Replacing the long-range repulsion in an acyclic C₁₁H₁₃ non-Kekulé triradical by a short-range lower bound

The molecule is C₁₁H₁₃, with the SMILES [CH2]C(=C)C(=C)C(C=C)=C([CH2])[CH2]. Its 11 carbons, numbered in that order, have one π orbital each, and the 10 bonds are 1–2–3, 4–5, 6–7–8, 9–10, 2–4, 4–6, 6–9 and 9–11. The Hamiltonian is H = −t Σ hᵢⱼ + U Σ nᵢ↑nᵢ↓ + Σ Vᵢⱼ(nᵢ − 1)(nⱼ − 1), where hᵢⱼ = Σσ (c†ᵢσ cⱼσ + h.c.) hops along a bond. Here t = 2.4 eV and U = 11.26 eV. The geometry is idealized as flat, with bonds of 1.4 Å and 120° angles; 1–2–4–5, 2–4–6–9, 4–6–7–8 and 4–6–9–10 are trans. The last sum has each pair of atoms once. At r Å apart, Vᵢⱼ is Ohno's form U/√(1 + (Ur/14.4)²) rounded to 0.01 eV, which at the shortest distances gives 7.59 eV at 1.40 Å, 5.25 eV at 2.425 Å and 4.68 eV at 2.80 Å.

E₀ is the lowest energy of this finite Pariser–Parr–Pople model with 11 π electrons. How much of the repulsion can a short-range model keep, while staying below it as an operator?

Bounds are rounded outwards (lower ones down, upper ones up), and the uniform repulsion W is rounded down. Errors come from the printed numbers.

Up to one-body terms the repulsion is ½Σᵢⱼ Vᵢⱼnᵢnⱼ, with Vᵢᵢ = U. Some of its rows are:
atom 1: 11.26, 7.59, 5.25, 5.25, 3.67, 4.68, 5.25, 3.67, 3.28, 2.77, 2.77
atom 2: 7.59, 11.26, 7.59, 7.59, 5.25, 5.25, 4.68, 3.28, 3.67, 2.87, 3.28
atom 3: 5.25, 7.59, 11.26, 5.25, 4.68, 3.67, 3.28, 2.51, 2.87, 2.31, 2.77
atom 4: 5.25, 7.59, 5.25, 11.26, 7.59, 7.59, 5.25, 3.67, 5.25, 3.67, 4.68
atom 5: 3.67, 5.25, 4.68, 7.59, 11.26, 5.25, 3.67, 2.87, 4.68, 3.28, 5.25
atom 6: 4.68, 5.25, 3.67, 7.59, 5.25, 11.26, 7.59, 5.25, 7.59, 5.25, 5.25

Put xᵢ = nᵢ − 1, so that Σxᵢ = 0; all eigenvalues below are on such neutral vectors. If V − W is positive semidefinite on them, dropping ½x·(V − W)x can only lower the energy. This is Onsager's argument, and it leaves the repulsion W and a one-body potential. The simpler model's ground state, tried in the full H, also gives an upper bound. A uniform on-site W can be as large as V's least eigenvalue, 1.712 eV, whose charge pattern is (0.10, −0.37, 0.13, 0.53, −0.17, −0.55, 0.25, −0.07, 0.37, −0.10, −0.10). With W = 1.71 eV, the dropped term's mean in H's numerical ground state is spread over V's eigenvectors as follows.

eigenvalue v | ⟨x²⟩ along it | ½(v − 1.71)⟨x²⟩
1.712 | 0.6340 | 0.001
2.183 | 0.5829 | 0.138
2.739 | 0.5507 | 0.283
3.439 | 0.5119 | 0.443
4.995 | 0.2539 | 0.417
5.525 | 0.2679 | 0.511
6.451 | 0.2702 | 0.641
8.339 | 0.1180 | 0.391
12.095 | 0.1051 | 0.546
17.223 | 0.0398 | 0.309

A small semidefinite program then chooses, for each of three ranges, a W that is positive semidefinite on neutral vectors and makes that mean nearly least, and V − W ⪰ 0 is checked exactly after rounding. The table has each entry where some W isn't 0.

atom or pair | V | W on-site | W up to one bond | W up to two bonds
1 | 11.26 | 4.86 | 4.27 | 5.99
2 | 11.26 | 0.82 | 3.89 | 6.52
3 | 11.26 | 4.63 | 5.52 | 8.12
4 | 11.26 | 0.94 | 4.13 | 5.36
5 | 11.26 | 3.66 | 4.68 | 3.24
6 | 11.26 | 1.93 | 3.90 | 5.72
7 | 11.26 | 1.76 | 4.12 | 4.98
8 | 11.26 | 3.74 | 5.09 | 5.31
9 | 11.26 | 1.05 | 4.63 | 6.27
10 | 11.26 | 4.05 | 4.67 | 6.31
11 | 11.26 | 4.33 | 4.18 | 7.34
1–2 | 7.59 | 0 | 1.10 | 2.91
2–3 | 7.59 | 0 | 1.46 | 4.08
2–4 | 7.59 | 0 | 1.12 | 2.81
4–5 | 7.59 | 0 | 1.45 | 1.02
4–6 | 7.59 | 0 | 1.14 | 2.39
6–7 | 7.59 | 0 | 1.10 | 2.03
6–9 | 7.59 | 0 | 1.30 | 2.61
7–8 | 7.59 | 0 | 1.64 | 2.05
9–10 | 7.59 | 0 | 1.71 | 3.00
9–11 | 7.59 | 0 | 1.54 | 3.49
1–3 | 5.25 | 0 | 0 | 2.04
1–4 | 5.25 | 0 | 0 | 1.01
2–5 | 5.25 | 0 | 0 | 0.51
2–6 | 5.25 | 0 | 0 | 0.56
3–4 | 5.25 | 0 | 0 | 1.02
4–7 | 5.25 | 0 | 0 | 0.73
4–9 | 5.25 | 0 | 0 | 0.59
5–6 | 5.25 | 0 | 0 | 0.21
6–8 | 5.25 | 0 | 0 | 0.32
6–10 | 5.25 | 0 | 0 | 0.73
6–11 | 5.25 | 0 | 0 | 0.94
7–9 | 5.25 | 0 | 0 | 0.52
10–11 | 5.25 | 0 | 0 | 1.97

Each interacting model's energy is certified by Barta's inequality in Lieb's cone of spin-reflection-positive states, in about 1.4 s. The best determinant found gives −19.279 eV, which is 1.070 eV above the last row's upper bound. Errors are measured from that bound, as shares of this correlation energy.

W | largest eigenvalue of V − W | dropped term's mean in H's state | Σ⟨nᵢ↑nᵢ↓⟩ in the simpler model | E₀ ≥ | E₀ ≤ | lower bound's error
none (Hartree) | 17.22 | 6.529 | degenerate | −28.581 | – | 769%
uniform on-site | 15.51 | 3.680 | 2.09 | −24.741 | −19.416 | 410%
on-site | 14.42 | 2.357 | 1.88 | −23.052 | −19.916 | 253%
up to one bond | 10.55 | 1.325 | 1.81 | −21.798 | −20.200 | 135%
up to two bonds | 7.13 | 0.823 | 1.77 | −21.249 | −20.251 | 84%
all of V | 0.00 | 0.000 | 1.67 | −20.350 | −20.349 | –

Cutting V off in the fluctuations x, while keeping the one-body potential, isn't safe. Taking U alone or U and the bonds' Vᵢⱼ as W leaves least eigenvalues of −9.55 and −11.64 eV in V − W, and gives energies of about −11.829 and −22.431 eV, the first of which is above E₀.